Temple and Lehmann bounds for the field of an exponential charge in the s wave

In the continuum in three dimensions, H = −½∇² + V(r) in atomic units, with V(r) = −1/r + (1/r + 0.1)e^(−0.2r). Bound the lowest level E with ℓ = 0, using N-term polynomials in r times r e^(−0.15r) or in r² times r e^(−0.009r²) as reduced radial functions. Errors are relative to the binding energy.

Bounds are rounded outwards (lower ones down, upper ones up), and Temple's parameter ρ is rounded down. Errors and the gap come from the printed numbers.

Temple's bound, E ≥ ⟨H⟩ − σ²/(ρ − ⟨H⟩) with σ² = ⟨H²⟩ − ⟨H⟩², follows from (H − E)(H − ρ) ≥ 0. It needs a ρ above ⟨H⟩ and no higher than the rest of this sector's spectrum. Interval arithmetic shows V ≥ −0.030192 − 0.00006147375/sinh²(0.065r) − 0.06619392 sech²(0.065r). That Pöschl–Teller potential, a constant plus ½[α²s(s − 1)/sinh²(αr) − α²b(b + 1) sech²(αr)] with α = 0.065, s = 0.97 and b = 5.12, adds ½[−α²(b − s − 2n)²] to that constant for n nodes. It therefore has its second level at −0.030192 + ½[−(0.065·2.15)²] ≈ −0.03996, so take ρ = −0.04. For reference, node counting gives −0.0651465569 < E < −0.0651465568. The tables give the N-term Ritz upper bound, that state's variance and Temple bound, and Lehmann's lower bound. Brackets give errors from the middle of the node count's interval.

For u = r e^(−0.15r), Hu/u = −0.85/r − 0.01125 + e^(−0.2r)/r + 0.1e^(−0.2r). ⟨1/r⟩ = 3/20 = 0.15, ⟨e^(−0.2r)/r⟩ = 0.054 and ⟨e^(−0.2r)⟩ = 0.216, so ⟨H⟩ ≈ −0.0631500. The square is 0.7225/r² + 0.019125/r + 0.0001265625 − 1.7e^(−0.2r)/r² − 0.1925e^(−0.2r)/r − 0.00225e^(−0.2r) + e^(−0.4r)/r² + 0.2e^(−0.4r)/r + 0.01e^(−0.4r), so ⟨H²⟩ ≈ 0.03251250 + 0.00286875 + 0.00012656 − 0.04590000 − 0.01039500 − 0.00048600 + 0.01928571 + 0.00551020 + 0.00078717 ≈ 0.0043099 and σ² ≈ 0.0003220. Temple subtracts 0.0003220/0.02315 ≈ 0.01391.
With u normalized and ru added, the matrices of 1, H and H² are S ≈ [[1, 10], [10, 133.333]], H ≈ [[−0.06315, −0.6169], [−0.6169, −7.1672]] and G ≈ [[0.0043099, 0.0372027], [0.0372027, 0.419814]]. From the unrounded entries, Ritz's equation is λ² + 0.0974760λ + 0.00216129 ≈ 0. Lehmann's bound, the best Temple bound in the span, is the root below ρ of det(G − ρH − λ(H − ρS)), here λ² − 0.200198λ − 0.0175463 ≈ 0.
N | Ritz | its σ² | its Temple bound | Lehmann
1 | −0.0631 (3.1%) | 0.000322 | −0.0771 (18%) | −0.0771 (18%)
2 | −0.0633 (2.8%) | 0.000462 | −0.0832 (28%) | −0.06594 (1.2%)
3 | −0.06440 (1.1%) | 0.000110 | −0.0690 (5.9%) | −0.06528 (0.20%)
4 | −0.065029 (0.18%) | 8.83×10⁻⁶ | −0.06539 (0.37%) | −0.06525 (0.16%)
6 | −0.065120 (0.041%) | 0.0000229 | −0.06604 (1.4%) | −0.065215 (0.11%)
8 | −0.0651422 (0.0067%) | 1.64×10⁻⁶ | −0.065208 (0.094%) | −0.065157 (0.016%)
At N = 8 (90 ms), the Ritz state's innermost 1% of probability carries 73% of σ², and its outermost 1% carries 9%.

For u = r e^(−0.009r²), Hu/u = −1/r + 0.027 − 0.000162r² + e^(−0.2r)/r + 0.1e^(−0.2r). ⟨1/r⟩ = 0.12√5/√π ≈ 0.15138795, ⟨r²⟩ = 250/3 ≈ 83.333333, ⟨e^(−0.2r)/r⟩ ≈ 0.049657649 and ⟨e^(−0.2r)⟩ ≈ 0.23277569, so ⟨H⟩ ≈ −0.06495273. The square is 1/r² − 0.054/r + 0.000729 + 0.000324r − 0.000008748r² + 0.000000026244r⁴ − 2e^(−0.2r)/r² − 0.146e^(−0.2r)/r + 0.0054e^(−0.2r) − 0.000324r e^(−0.2r) − 0.0000324r²e^(−0.2r) + e^(−0.4r)/r² + 0.2e^(−0.4r)/r + 0.01e^(−0.4r), so ⟨H²⟩ ≈ 0.0360000000 − 0.0081749494 + 0.0007290000 + 0.0027249831 − 0.0007290000 + 0.0003037500 − 0.0366229089 − 0.0072500167 + 0.0012569887 − 0.0004748414 − 0.0003646935 + 0.0116320228 + 0.0044286507 + 0.0007707559 ≈ 0.0042297413 and σ² ≈ 0.000010884. Temple subtracts 0.000010884/0.024953 ≈ 0.0004362.
Adding r²u gives S ≈ [[1, 83.3333], [83.3333, 11574.1]], H ≈ [[−0.0649527, −5.44428], [−5.44428, −618.996]] and G ≈ [[0.00422974, 0.356732], [0.356732, 36.1544]]. From the unrounded entries, Ritz's equation is λ² + 0.1000908λ + 0.002282100 ≈ 0. Lehmann's is λ² + 0.0848906λ + 0.00127673 ≈ 0.
N | Ritz | its σ² | its Temple bound | Lehmann
1 | −0.06495 (0.30%) | 0.0000109 | −0.06539 (0.37%) | −0.06539 (0.37%)
2 | −0.064959 (0.29%) | 0.0000112 | −0.06541 (0.40%) | −0.06536 (0.33%)
3 | −0.0651394 (0.011%) | 9.08×10⁻⁷ | −0.065176 (0.045%) | −0.065175 (0.044%)
4 | −0.0651397 (0.011%) | 8.29×10⁻⁷ | −0.065173 (0.041%) | −0.065167 (0.031%)
6 | −0.06514599 (0.00087%) | 1.12×10⁻⁷ | −0.0651505 (0.0061%) | −0.0651500 (0.0053%)
8 | −0.065146469 (0.00013%) | 2.54×10⁻⁸ | −0.06514748 (0.0014%) | −0.06514740 (0.0013%)
At N = 8 (2.0 s), the Ritz state's innermost 1% of probability carries 21% of σ², and its outermost 1% carries 14%. The node count's ρ = −0.0392 would take Lehmann's bound to −0.06514734 (0.0012%).

With ρ = −0.04, the tables give at best −0.06514740 ≤ E ≤ −0.065146469, a gap of 0.0014%.